Ground-state phase diagram of the hard-core lattice gas on the strained honeycomb lattice

The infinite strained honeycomb lattice has sites (0,0), (0,2), repeated with periods (1,3) and (−1,3), with metric R² = 4x² + y². Each site has an occupation n = 0 or 1, and H = Σ V nᵢnⱼ − Σ μ nᵢ, counting each pair once, with couplings labelled by symmetry class. No two particles may form a pair of class 1 or 2.

class | R² | example | pairs per site
1 | 4 | (0,0) to (0,2) | 1/2
2 | 5 | (1,−1) to (0,0) | 1
3 | 13 | (0,0) to (1,3) | 2
4 | 16 | (0,0) to (2,0) | 1
4′ | 16 | (0,−4) to (0,0) | 1/2

Bound the ground-state energy per site, E₀, for all real V₃, V₄, V₄′ and μ.

With spatial averages θ = ⟨n⟩ and P = ⟨nᵢnⱼ⟩, the energy per site is E = −μθ + 2V₃P₃ + V₄P₄ + (1/2)V₄′P₄′. An inequality that holds in every state of a small cluster can be averaged over all the cluster's symmetry images. That makes it a linear constraint on these moments in any configuration, periodic or not. Below, a, b, c, … are the values on a cluster's sites, in order, and brackets give the classes of their pairs.

On the pair a (0,0), b (2,0) [in class 4], L₁ = ⟨b(1−a)⟩ = θ − P₄ ≥ 0.
On the triangle a (1,−1), b (0,0), c (1,3) [ab excluded; bc in class 3; ac in 4′], the integer N = a+b−c has ⟨N⟩ = θ and ⟨N²⟩ = 3θ − 2P₃ − 2P₄′, so N(N−1) ≥ 0 gives L₂ = θ − P₃ − P₄′ ≥ 0.
On a (1,−1), b (0,0), c (2,0), d (1,3) [ab, ac excluded; bd, cd in 3; bc in 4; ad in 4′], N = a+b+c−d has ⟨N⟩ = 2θ and ⟨N²⟩ = 4θ − 4P₃ + 2P₄ − 2P₄′, so N(N−1) ≥ 0 gives L₃ = θ − 2P₃ + P₄ − P₄′ ≥ 0.
On a (1,−1), b (0,0), c (0,2), d (1,3) [ab, bc, cd excluded; ac, bd in 3; ad in 4′], N = a+b+c+d has ⟨N⟩ = 4θ and ⟨N²⟩ = 4θ + 4P₃ + 2P₄′, so (N−1)(N−2) ≥ 0 gives L₄ = 1 − 4θ + 2P₃ + P₄′ ≥ 0.
On a (−1,−1), b (1,−1), c (0,0), d (0,2) [ac, bc, cd excluded; ad, bd in 3; ab in 4], N = a+b+c+d has ⟨N⟩ = 4θ and ⟨N²⟩ = 4θ + 4P₃ + 2P₄, so (N−1)(N−2) ≥ 0 gives L₅ = 1 − 4θ + 2P₃ + P₄ ≥ 0.
On a (0,−4), b (−1,−1), c (1,−1), d (−2,0), e (0,0), f (2,0), g (0,2), k (−1,3), l (1,3), add these lines, whose means follow the arrows:
  2a − (b + c + k + l) − 3(e + g) → −8θ
  bg + cg + ek + el − (ab + ac + dk + fl) → 0, in class 3
  de + ef + kl → 3P₄
  −(ae + bk + cl) → −3P₄′
  bl + ck − (ad + af) → 0, in a further class 7, with R² = 32
Over 122 allowed states the least sum is −3, so L₆ = 3 − 8θ + 3P₄ − 3P₄′ ≥ 0.
On a (0,−4), b (2,−4), c (−1,−3), d (1,−3), e (3,−3), f (−1,−1), g (1,−1), k (3,−1), l (−2,0), m (0,0), o (2,0), p (4,0), r (−2,2), s (0,2), t (2,2), u (4,2), v (−1,3), w (1,3), β (3,3), γ (−1,5), ζ (1,5), η (3,5), κ (0,6), ξ (2,6), add:
  −(c + e + f + g + k + l + p + r + u + v + w + β + γ + η) − 2(d + m + o + s + t + ζ) → −26θ
  cl + ep + rγ + uη − (af + bk + fr + gs + gt + ku + lv + mw + ow + pβ + vκ + βξ) → −8P₃
  ab + fg + gk + lm + mo + op + rs + st + tu + vw + wβ + κξ → 12P₄
  −2(am + bo + fv + kβ + sκ + tξ) − 4gw → −16P₄′
Over 62,507 allowed states the least sum is −12, so L₇ = 6 − 13θ − 4P₃ + 6P₄ − 8P₄′ ≥ 0.

These, with the obvious P₃ ≥ 0, P₄ ≥ 0 and P₄′ ≥ 0, enclose a polytope with 14 vertices. As E is linear, its least value at a vertex bounds E₀ from below.

vertex | k with Lₖ = 0 | θ | P₃ | P₄ | P₄′ | E
I | 1, 2, 3, 4 | 1/2 | 1/2 | 1/2 | 0 | (2V₃ + V₄ − μ)/2
II | 1, 2, 3 | 0 | 0 | 0 | 0 | 0
III | 1, 4 | 1/4 | 0 | 1/4 | 0 | (V₄ − μ)/4
IV | 3, 4, 5 | 1/3 | 1/6 | 0 | 0 | (V₃ − μ)/3
V | 1, 2, 4, 5 | 1/3 | 0 | 1/3 | 1/3 | (2V₄ + V₄′ − 2μ)/6
VI | 2, 3, 5 | 1/4 | 0 | 0 | 1/4 | (V₄′ − 2μ)/8
VII | 4, 5 | 1/4 | 0 | 0 | 0 | −μ/4
VIII | 3, 4, 5, 6 | 3/8 | 3/16 | 1/8 | 1/8 | (6V₃ + 2V₄ + V₄′ − 6μ)/16
IX | 2, 4, 5, 6 | 3/8 | 1/8 | 1/4 | 1/4 | (2V₃ + 2V₄ + V₄′ − 3μ)/8
X | 2, 3, 5, 6 | 1/3 | 1/9 | 1/9 | 2/9 | (2V₃ + V₄ + V₄′ − 3μ)/9
XI | 3, 4, 6, 7 | 2/5 | 7/30 | 1/5 | 2/15 | (7V₃ + 3V₄ + V₄′ − 6μ)/15
XII | 2, 4, 6, 7 | 2/5 | 1/5 | 4/15 | 1/5 | (12V₃ + 8V₄ + 3V₄′ − 12μ)/30
XIII | 2, 3, 6, 7 | 3/8 | 3/16 | 3/16 | 3/16 | (12V₃ + 6V₄ + 3V₄′ − 12μ)/32
XIV | 2, 3, 4, 7 | 4/9 | 1/3 | 1/3 | 1/9 | (12V₃ + 6V₄ + V₄′ − 8μ)/18

Periodic structures realize these:
I: particles only where y ≡ 2 mod 3 (2-site cell).
II: the empty lattice.
III: particles only where y ≡ 2 mod 6 (4-site cell).
IV: particles only where 3x − y ≡ 0, 1 mod 9 (6-site cell).
V: particles only where y ≡ 0, 5 mod 9 (6-site cell).
VI: particles only at (0,0), (2,2), with periods (2,6), (−2,6) (8-site cell).
VII: particles only where 3x + 2y ≡ 0, 10 mod 12 (8-site cell).
VIII: particles only where 3x − 7y ≡ 0, 6, 22, 28, 30, 46 mod 48 (16-site cell).
IX: particles only where 6x + y ≡ 0, 3, 11, 14, 15, 23 mod 24 (16-site cell).
X: particles only at (1,−3), (3,−1), (0,0), (2,2), (4,2), (2,6), with periods (3,9), (−3,9) (18-site cell).
XI: particles only where 9x − 2y ≡ 0, 2, 3, 5, 8, 17, 18, 27, 30, 32, 33, 35 mod 45 (30-site cell).
XII: particles only at (1,−7), (−1,−3), (1,−3), (3,−3), (0,0), (4,0), (2,2), (−1,3), (1,5), (3,5), (0,8), (2,8), with periods (6,0), (3,15) (30-site cell).
XIII: particles only at (−1,−3), (1,−3), (3,−1), (−2,0), (0,0), (2,2), (4,2), (−1,3), (1,5), (3,5), (5,5), (1,9), with periods (4,12), (−4,12) (32-site cell).

No structure was found for XIV, so the bounds do not meet everywhere. At μ = 4, V₃ = 0, V₄ = 1, V₄′ = −2, for example, XIV and XII give −14/9 ≤ E₀ ≤ −23/15, a gap of 1.4% of the range of the realized vertices' energies, −23/15 to 0. A realized vertex is a ground state wherever no adjacent vertex (in brackets) is lower, for example:
XI: 6μ ≥ 22V₃ + 18V₄ + V₄′ (VIII), 2V₄ + V₄′ ≥ 2V₃ (XII), 13V₄′ + 12μ ≥ 44V₃ + 6V₄ (XIII), 18V₃ + 12V₄ ≥ V₄′ + 4μ (XIV).
XII: 3V₄′ + 3μ ≥ 18V₃ + 2V₄ (IX), 2V₃ ≥ 2V₄ + V₄′ (XI), 12μ ≥ 12V₃ + 38V₄ + 3V₄′ (XIII), 12V₃ + 3V₄ ≥ 2V₄′ + 2μ (XIV).
XIII: 5V₄′ + 12μ ≥ 44V₃ + 22V₄ (X), 44V₃ + 6V₄ ≥ 13V₄′ + 12μ (XI), 12V₃ + 38V₄ + 3V₄′ ≥ 12μ (XII), 84V₃ + 42V₄ ≥ 11V₄′ + 20μ (XIV).

The last table starts from the box in which each moment has its own range, and admits the Lₖ by cluster size. It counts the region's vertices and those that a structure realizes. The searches whose results were kept took 2 s.

inequalities | vertices | realized | relative volume
none | 16 | 1 | 824
up to 2 sites | 12 | 1 | 412
up to 3 sites | 7 | 1 | 103
up to 4 sites | 8 | 7 | 1.001
up to 9 sites | 11 | 10 | 1.0001
up to 24 sites | 14 | 13 | 1.0000